Three proposed lower bounds for 7 electrons (6 up, 1 down) in a 3D trap

In the 3D continuum and in oscillator units, 7 electrons (6 up, 1 down) have H = Σ (pᵢ² + rᵢ²)/2 + Σ 3/rᵢⱼ, with 21 pairs. E is the lowest energy.
Test these claims.
(a) Add a neutralizing ball of radius 3.2. The field's energy is positive, so Σ 1/rᵢⱼ ≥ 0.9·7²/3.2 − Σ rᵢⱼ²/(2·3.2³), and E ≥ 3/2 + 16·√(1 − 21/3.2³) + 132.3/3.2.
(b) The ground state without repulsion, at 35/2, has a mean rᵢⱼ² of 16/3. By Jensen's inequality E ≥ 35/2 + 63/√(16/3).
(c) Use 1/r ≥ 3/(2·3.2) − r²/(2·3.2³) and Σ rᵢⱼ² ≤ 7Σ rᵢ², then fill the softened oscillator: E ≥ (35/2)·√(1 − 21/3.2³) + 94.5/3.2.

Final and intermediate bounds are rounded outwards (lower ones down, upper ones up) unless marked otherwise, with their coefficients rounded in the safe direction. Gaps come from the printed bounds.

1. A determinant. Fill the unit oscillator's orbitals, labelled by Cartesian quanta: (0,0,0) (1,0,0) (0,1,0) (0,0,1) (1,1,0) (1,0,1) for spin up; (0,0,0) for spin down. The pair distribution follows from the form factors ⟨a|e^(ik·r)|b⟩, quoted without e^(−x/2), where x = k²/2. Each mode contributes the Laguerre polynomial Lₙ(y) on the diagonal, and the squared modulus (m!/n!)y^(n−m)[Lₘ^(n−m)(y)]² between m < n quanta, with y half the square of that component of k.
Averaged over directions, the square of the diagonal form factors' sum is 49 − 98x/3 + 7.4x² − 68x³/105 + 8x⁴/315.
Exchange removes the sum of all squared moduli, 6 + 5x²/3 + 8x⁴/315 (spin up) and 1 (spin down).
Halving the rest, Σ⟨e^(ik·rᵢⱼ)⟩ = (21 − 49x/3 + 43x²/15 − 34x³/105)e^(−x). By Fourier transformation, xʲe^(−x) adds to ⟨rˢ⟩ the Gaussian's value times (−s/2)(1 − s/2)…(j − 1 − s/2).
In Σ⟨1/rᵢⱼ⟩ the powers of x count as 1, 1/2, 3/4, 15/8 times √(2/π), which gives (21 − 49/6 + 2.15 − 17/28)·√(2/π) ≤ 11.471.
No particle can lose a quantum, so the centre of mass is in its ground state, and the relative motion has the oscillator energy 7 + 9 = 16, half of it kinetic.

2. The upper bound. Stretching only the relative coordinates by t gives ⟨H⟩ ≤ 3/2 + 8/t² + 8t² + 34.413/t. At t = 1.4, E ≤ 45.85.

3. A bound that holds. 1/r is convex in r², so 1/r ≥ 3/(2d) − r²/(2d³) for any d > 0, which leaves a solvable oscillator. The sum of rᵢⱼ² is the particle number times the sum of squared distances from the centre of mass, so only the relative modes soften, to a frequency Ω. Here Ω² = 1 − 21/d³ and the constant is 94.5/d. Filling shells, the relative modes give at least 16Ω. At and near the optimized d:
d = 2.8: Ω = √(1 − 21/2.8³) ≥ 0.2082 and E ≥ 3/2 + 16·0.2082 + 94.5/2.8 ≥ 38.58
d = 3.1: Ω = √(1 − 21/3.1³) ≥ 0.5432 and E ≥ 3/2 + 16·0.5432 + 94.5/3.1 ≥ 40.67
d = 3.9: Ω = √(1 − 21/3.9³) ≥ 0.8037 and E ≥ 3/2 + 16·0.8037 + 94.5/3.9 ≥ 38.58

4. The claims.
(a) comes to 52.43 (rounded down), and is false: the trial state lies at least 6.58 below it. The field's energy includes each electron's own, which has to be made finite by smearing and then subtracted. With balls, that takes off at least 0.9·7^(4/3)/3.2.
(b) comes to about 44.78, which the bounds here don't decide. The argument fails. Jensen's inequality needs the mean rᵢⱼ² of the interacting state, which is free to expand.
(c) comes to 40.01 (rounded down), and is sound. It softens the centre of mass too, which step 3 avoids.

Result: 40.67 ≤ E ≤ 45.85. Relative to the trial energy's rise above the free level, 45.85 − 35/2 = 28.35, the gaps are 18.3% (tangent) and 20.6% (claim (c)).